Ground-state bootstrap of a double well coupled to a harmonic mode

On the whole of ℝ², with ħ = 1, H = ½(p_x² + p_y²) + V and
  V = 0.5(x² − 2)² + 2y² + 0.5x²y².
Bound the ground energy E₀ on both sides.

Bounds, including derived ones, are rounded outwards (lower ones down, upper ones up). Widths and growth factors come from the printed numbers, and keep two significant digits.

Expanded, V = 0.5x⁴ + 0.5x²y² − 2x² + 2y² + 2. The ground state is invariant under y → −y and x → −x. The partial derivatives of V are
  V_x = 2x³ + xy² − 4x
  V_y = x²y + 4y
Stationarity, ⟨[H, O]⟩ = 0, gives
  O = xp_x: ⟨p_x²⟩ = 2⟨x⁴⟩ + ⟨x²y²⟩ − 4⟨x²⟩
  O = yp_y: ⟨p_y²⟩ = ⟨x²y²⟩ + 4⟨y²⟩
So E₀ = ⟨ε⟩, with ε = 1.5x⁴ + 1.5x²y² − 4x² + 4y² + 2.

Every state has ⟨O†O⟩ ≥ 0, and the ground state also has ⟨O†[H, O]⟩ ≥ 0, as O cannot lower its energy. For O = ∂_x + W, with a polynomial W, these are ⟨P⟩ ≥ 0 and ⟨N⟩ ≥ 0, where
  P = xV_x + W² − W_x, N = ½V_xx − 2WV_x + 0.5|∇W|², and likewise in the other variables.

From below:
  O = ∂_x + 0.2x: P₁ = 2x⁴ + x²y² − 3.96x² − 0.2
  O = ∂_y + 2y: P₂ = x²y² + 8y² − 2
  ε − 0.5P₁ − 0.5P₂ = 0.5x⁴ + 0.5x²y² − 2.02x² + 3.1
This equals 1 + 0.5x²y² + vᵀGv, where the positive pivots of G's Gaussian elimination show that it is a sum of squares:
  v = (x², 1), G = [0.5, −1.01; −1.01, 2.1], pivots ≈ 0.50, 0.060
Hence E₀ ≥ 1.

From above:
  O = ∂_x + 1.3x: N₃ = −5.2x⁴ − 2.6x²y² + 13.4x² + 0.5y² − 1.155
  O = ∂_y + 2.2y: N₄ = −4.4x²y² + 0.5x² − 17.6y² + 4.42
  −ε − 0.29N₃ − 0.24N₄ = 0.008x⁴ + 0.31x²y² − 0.006x² + 0.079y² − 2.72585
This equals −2.74 + 0.079y² + 0.31x²y² + vᵀGv:
  v = (x², 1), G = [0.008, −0.003; −0.003, 0.01415], pivots ≈ 0.0080, 0.013
Hence E₀ ≤ 2.74.

Give weight 1 to x and y and weight 2 to each momentum. Both conditions, for all O up to a total weight, and stationarity, for products of two such O, form a semidefinite program in the moments. Its least and greatest ⟨H⟩ bound E₀, and its duals are checked exactly. The width between the bounds is relative to the zero-point energy, E₀ − min V ≈ 2.29.

constraints | free moments | lower | upper | width | seconds
⟨V⟩ with position moments only | 5 | 0 | none | — | 0.05
weight 2, without ⟨O†[H, O]⟩ ≥ 0 | 5 | 1.06 | none | — | 0.08
weight 2 (8 operators) | 5 | 1.06 | 2.70 | 0.72 | 0.1
weight 3 (16 operators) | 10 | 2.19 | 2.64 | 0.20 | 0.2
weight 4 (30 operators) | 16 | 2.2929 | 2.394 | 0.044 | 0.2
weight 5 (50 operators) | 25 | 2.294091 | 2.3026 | 0.0037 | 0.5
weight 6 (80 operators) | 35 | 2.2941545 | 2.2941616 | 3.1×10⁻⁶ | 2
weight 7 (120 operators) | 49 | 2.29415596 | 2.29415598 | 8.7×10⁻⁹ | 5

Trial states give E₀ ≤ 2.2980 (Hartree product) and E₀ ≤ 2.29415600 (44 oscillator states a variable). The bootstrap's upper bound passes the first at weight 6.

With constraints left out at weight 5, each bound's distance from the opposite end of the best interval, [2.29415596, 2.29415598], grows by the factor in brackets:

restriction | lower | upper
no O above weight 2 mixes variables | 2.2854 (×130) | 2.385 (×11)
⟨O†O⟩ only without momenta | 2.29318 (×15) | 2.369 (×8.9)
⟨O†[H, O]⟩ ≥ 0 only to weight 4, stationarity kept | 2.2929 (×19) | 2.394 (×12)
no O of weight 5 acts on x | 2.2929 (×19) | 2.394 (×12)
no O of weight 5 acts on y | 2.29347 (×11) | 2.363 (×8.2)

The same constraints bound other means. The further columns are uncertified.

mean of | certified at weight 5 | a loose optimum at weight 2, without ⟨O†[H, O]⟩ ≥ 0 | Hartree product state
x² | [1.258, 1.269] | 2.03 | 1.26
y² | [0.21979, 0.22001] | 0.25 | 0.22
x²y² | [0.2615, 0.2636] | 0 within 10⁻⁴ | 0.27
x⁴ | [2.702, 2.735] | 4.12 | 2.69
p_x² | [0.634, 0.659] | 0.12 | 0.64

O = x − 0.11x³ − 0.01xy² has zero mean, ⟨O[H, O]⟩ ≤ 0.2308 and ⟨O²⟩ ≥ 0.7491, so E₁ − E₀ ≤ 0.309 (diagonalization gives 0.279). The variance of x is at least 1.258, so the dipole sum rule makes its polarizability at least 4 × 1.258² ≥ 6.330. The harmonic approximation min V + ½Σω, with min V ≈ 0 and ω ≈ 2.45, 2.83, gives 2.64, which is provably too high.